Proving Temple's hypothesis for ¹A₁, ³A₁ and ³E in BH₃⁶⁺ (regular tetrahedron, R = 0.8 bohr)

Two electrons move in the continuum around fixed nuclei: B, H(1), H(2) and H(3) form a regular tetrahedron of edge R, where R = 0.8. In atomic units Ĥ = h₁ + h₂ + 1/r₁₂, with h = −∇²/2 − 5/r_B − 1/r_H(1) − 1/r_H(2) − 1/r_H(3). Energies omit the nuclear repulsion, 3·1/0.8 + 3·5/0.8 = 22.5. The point group is C3v, with B at (0, 0, 0.24), H(1) at (0.46, 0, −0.41), H(2) at (−0.23, 0.40, −0.41) and H(3) at (−0.23, −0.40, −0.41). In each of the sectors ¹A₁ (totally symmetric), ³A₁ and ³E (transforming like x), the levels are E₀ ≤ E₁ ≤ …, with each multiplet counted once. How much repulsion must a bound on E₁ keep for Temple's inequality to bound E₀?

Bounds are rounded outwards (lower ones and ρ down, upper ones up). Gaps and widths come from the printed numbers, and the gaps are rounded up.

For a normalized ψ of K symmetrized correlated Gaussians, λ = ⟨Ĥ⟩ is an upper bound and r = (Ĥ − λ)ψ is the residual. If λ < ρ ≤ E₁, then (Ĥ − E₀)(Ĥ − ρ) ≥ 0, which gives Temple's E₀ ≥ λ − ‖r‖²/(ρ − λ). Even with half its kinetic energy, h is certified to stay above −30. So with T the electrons' kinetic energy and any s > 0, Ĥ + c ≥ (T + s)/2 for c = 60 + s/2. Dividing the product by Ĥ + c discounts the residual's short wavelengths, and gives the weighted bound E₀ ≥ λ − μ(ρ + c)/(ρ − λ) for a certified μ ≥ 2⟨r|(T + s)⁻¹|r⟩. Both norms are rounded up far enough to cover the rounding of λ.

The states of h below −2.5 are counted by the eigenvalues above 1 of its Birman–Schwinger kernel. Expanding that in 1540 Sturmians, with a bound on the rest, shows that eigenvalue number 15 is at most 0.913, so there are only 14: 6×a₁ + 4×e. Gaussian orbitals |i⟩ approximate those, and 2×e + 3×a₁ more, marked °, allow for correlation. Bounds on their residuals prove h ≥ Σ eᵢ|i⟩⟨i| − 2.5(1 − P), where P projects on all 21. These are the main ones used below, with their radius about the centre of charge, their mean inverse distance from each kind of centre (which shows where they sit) and their e:

orbital | √⟨r²⟩ | ⟨1/r_B⟩ | ⟨1/r_H(1)⟩ | e
1a₁ | 0.410 | 4.97 | 1.29 | −16.301
2a₁ | 0.772 | 1.62 | 1.71 | −7.737
1e | 0.878 | 1.44 | 1.24 | −6.407
3a₁ | 1.17 | 1.42 | 0.80 | −5.362
4a₁ | 1.5 | 0.92 | 0.93 | −3.679
2e | 1.4 | 0.92 | 0.93 | −3.650
5a₁ | 1.7 | 0.79 | 0.76 | −3.380
3e | 1.5 | 0.80 | 0.79 | −3.365
4e | 2.0 | 0.72 | 0.64 | −3.056
6a₁ | 2.3 | 0.69 | 0.48 | −2.692
5e° | 1.2 | 1.47 | 1.53 | −1.228
7a₁° | 1.4 | 1.64 | 1.25 | −1.177
8a₁° | 0.98 | 2.51 | 1.37 | −0.920
6e° | 1.3 | 2.10 | 1.07 | −0.677
9a₁° | 1.2 | 4.34 | 0.98 | 0.271

Without repulsion a configuration has its bare energy, the sum of its e. A state with an electron outside P is only known to lie above −16.301 − 2.5 = −18.801, a ceiling on every bound from these orbitals. Bazley's projection restores part of the repulsion: by Cauchy–Schwarz, 1/r₁₂ is at least the operator that is (Q r₁₂ Q)⁻¹ on a set Q of configurations and 0 elsewhere, so that replacement lowers every level. A bound is set either by an eigenvalue of the matrix inside Q or by something left outside. Q starts from the lowest two configurations. Each later step adds the lowest one outside if that holds the bound down, and otherwise the one that gains most at that step. The first few give a certificate: with their bare energies D on a diagonal and a rounded matrix M ≥ Q r₁₂ Q, completing squares in D + M⁻¹ − x leaves as many negative ones as there are eigenvalues below x. That is done with the exact M⁻¹ and shown rounded, without terms under 0.0005, and rounding M and x can leave it a little below the table's row for the same configurations. The conclusions use each table's last row, and not these short certificates. Each table also shows how far below λ the two bounds on E₀ fall with that ρ, rounded up.

¹A₁ has 9·10/2 (a₁⊗a₁) + 6·7/2 (e⊗e) = 66 configurations. With K = 128 (56 s), λ = −29.6516086, ‖r‖² = 3.07, s = 20, c = 70 and μ = 7.28×10⁻⁶.

added to Q | its bare energy | ρ set by | ρ | ρ − λ | Temple gap | weighted gap
nothing |  | 1a₁ 2a₁ | −24.038 | 5.6136086 | 0.547 | 0.0000597
(1a₁)² | −16.301 − 16.301 = −32.602 | 1a₁ 2a₁ | −24.038 | 5.6136086 | 0.547 | 0.0000597
1a₁ 2a₁ | −16.301 − 7.737 = −24.038 | Q's matrix | −22.814 | 6.8376086 | 0.449 | 0.0000503
1a₁ 4a₁ | −16.301 − 3.679 = −19.980 | Q's matrix | −22.779 | 6.8726086 | 0.447 | 0.0000501
1a₁ 8a₁° | −16.301 − 0.920 = −17.221 | Q's matrix | −22.742 | 6.9096086 | 0.445 | 0.0000498
1a₁ 7a₁° | −16.301 − 1.177 = −17.478 | Q's matrix | −22.702 | 6.9496086 | 0.442 | 0.0000496
1a₁ 5a₁ | −16.301 − 3.380 = −19.681 | Q's matrix | −22.668 | 6.9836086 | 0.440 | 0.0000494
all 66 |  | Q's matrix | −22.594 | 7.0576086 | 0.435 | 0.0000489

Dropping the repulsion already gives ρ > λ. For the first three, with x = −22.782:

rows of M | rows of M⁻¹, to four decimals | diagonal of D + M⁻¹ − x
0.441  −0.099  −0.023 | 2.3367  0.2906  0.0746 | −7.4833
−0.099  0.847  −0.198 | 0.2906  1.2546  0.1710 | −0.0014
−0.023  −0.198  1.492 | 0.0746  0.1710  0.6941 | 3.4961

The quadratic form is about −7.483(v₁ − 0.039v₂ − 0.010v₃)² + 3.497(v₃ + 0.050v₂)² + 0.0012v₂². Outside Q nothing is below 1a₁ 3a₁ at −21.663, so E₁ ≥ −22.782, against the table's −22.779.

³A₁ has 9·8/2 (a₁⊗a₁) + 6·5/2 (e⊗e) = 51 configurations. With K = 128 (54 s), λ = −22.807014, ‖r‖² = 2.69, s = 20, c = 70 and μ = 2.35×10⁻⁵.

added to Q | its bare energy | ρ set by | ρ | ρ − λ | Temple gap | weighted gap
nothing |  | 1a₁ 3a₁ | −21.663 | 1.144014 | 2.36 | 0.000993
1a₁ 2a₁ | −16.301 − 7.737 = −24.038 | 1a₁ 3a₁ | −21.663 | 1.144014 | 2.36 | 0.000993
1a₁ 3a₁ | −16.301 − 5.362 = −21.663 | Q's matrix | −20.720 | 2.087014 | 1.29 | 0.000555
1a₁ 6a₁ | −16.301 − 2.692 = −18.993 | Q's matrix | −20.691 | 2.116014 | 1.28 | 0.000548
1a₁ 9a₁° | −16.301 + 0.271 = −16.030 | Q's matrix | −20.648 | 2.159014 | 1.25 | 0.000538
1e 6e° | −6.407 − 0.677 = −7.084 | Q's matrix | −20.642 | 2.165014 | 1.25 | 0.000536
2a₁ 3a₁ | −7.737 − 5.362 = −13.099 | Q's matrix | −20.638 | 2.169014 | 1.25 | 0.000535
all 51 |  | Q's matrix | −20.611 | 2.196014 | 1.23 | 0.000529

Dropping the repulsion already gives ρ > λ. For the first three, with x = −20.693:

rows of M | rows of M⁻¹, to four decimals | diagonal of D + M⁻¹ − x
0.920  −0.060  −0.013 | 1.0915  0.0657  0.0158 | −2.2535
−0.060  1.068  −0.294 | 0.0657  0.9773  0.1356 | 0.0073
−0.013  −0.294  2.126 | 0.0158  0.1356  0.4892 | 2.1892

The quadratic form is about −2.254(v₁ − 0.029v₂ − 0.007v₃)² + 2.189(v₃ + 0.062v₂)² + 0.0008v₂². Outside Q nothing is below 1a₁ 4a₁ at −19.980, so E₁ ≥ −20.693, against the table's −20.691.

³E has 9·6 (a₁⊗e) + 6·5/2 (e⊗e) = 69 configurations. With K = 128 (50 s), λ = −21.47603, ‖r‖² = 2.89, s = 20, c = 70 and μ = 6.53×10⁻⁵.

added to Q | its bare energy | ρ set by | ρ | ρ − λ | Temple gap | weighted gap
nothing |  | 1a₁ 2e | −19.951 | 1.52503 | 1.90 | 0.00215
1a₁ 1e | −16.301 − 6.407 = −22.708 | 1a₁ 2e | −19.951 | 1.52503 | 1.90 | 0.00215
1a₁ 2e | −16.301 − 3.650 = −19.951 | 1a₁ 3e | −19.666 | 1.81003 | 1.60 | 0.00182
1a₁ 3e | −16.301 − 3.365 = −19.666 | 1a₁ 4e | −19.357 | 2.11903 | 1.37 | 0.00157
1a₁ 4e | −16.301 − 3.056 = −19.357 | Q's matrix | −19.199 | 2.27703 | 1.27 | 0.00146
1a₁ 5e° | −16.301 − 1.228 = −17.529 | Q's matrix | −19.151 | 2.32503 | 1.25 | 0.00143
1a₁ 6e° | −16.301 − 0.677 = −16.978 | Q's matrix | −19.146 | 2.33003 | 1.25 | 0.00143
all 69 |  | Q's matrix | −19.135 | 2.34103 | 1.24 | 0.00142

Dropping the repulsion already gives ρ > λ. For the first three, with x = −19.2:

rows of M | rows of M⁻¹, to four decimals | diagonal of D + M⁻¹ − x
0.927  −0.097  −0.032 | 1.0877  0.0783  0.0231 | −2.4203
−0.097  1.345  0.010 | 0.0783  0.7492  −0.0034 | −0.0018
−0.032  0.010  1.473 | 0.0231  −0.0034  0.6794 | 0.2134

The quadratic form is about −2.420(v₁ − 0.032v₂ − 0.010v₃)² + 0.214(v₃ − 0.012v₂)² + 0.0007v₂². Outside Q nothing is below 1a₁ 4e at −19.357, so E₁ ≥ −19.357.

Below, E₀ is enclosed by λ and the smallest gap. Separate Ritz calculations bound E₁ from above. The width of E₀'s enclosure is given relative to the ionization energy (the ion's ground energy, from a separate trial function, less this level's upper bound: −16.299 + 29.651 = 13.352 for ¹A₁, −16.299 + 22.807 = 6.508 for ³A₁, −16.299 + 21.476 = 5.177 for ³E).

sector | leading configurations of E₀ → E₁ (uncertified) | E₀ | width | E₁ | E₁ − E₀
¹A₁ | (1a₁)² (98%) → 1a₁ 2a₁ (97%) | [−29.6516575, −29.6516086] | 0.00037% | [−22.594, −22.487] | [7.057, 7.165]
³A₁ | 1a₁ 2a₁ (99%) → 1a₁ 3a₁ (98%) | [−22.807543, −22.807014] | 0.0081% | [−20.611, −20.584] | [2.196, 2.224]
³E | 1a₁ 1e (99%) → 1a₁ 2e (99%) | [−21.47745, −21.47603] | 0.027% | [−19.135, −19.074] | [2.341, 2.404]

The second Ritz value of ψ's Gaussians, −22.381 in ¹A₁, −20.572 in ³A₁ and −18.945 in ³E, is above E₁ and would be a false ρ. The lowest triplet is ³A₁, as the same methods give ³E ≥ −21.47745 and at least −18.801 in every other sector.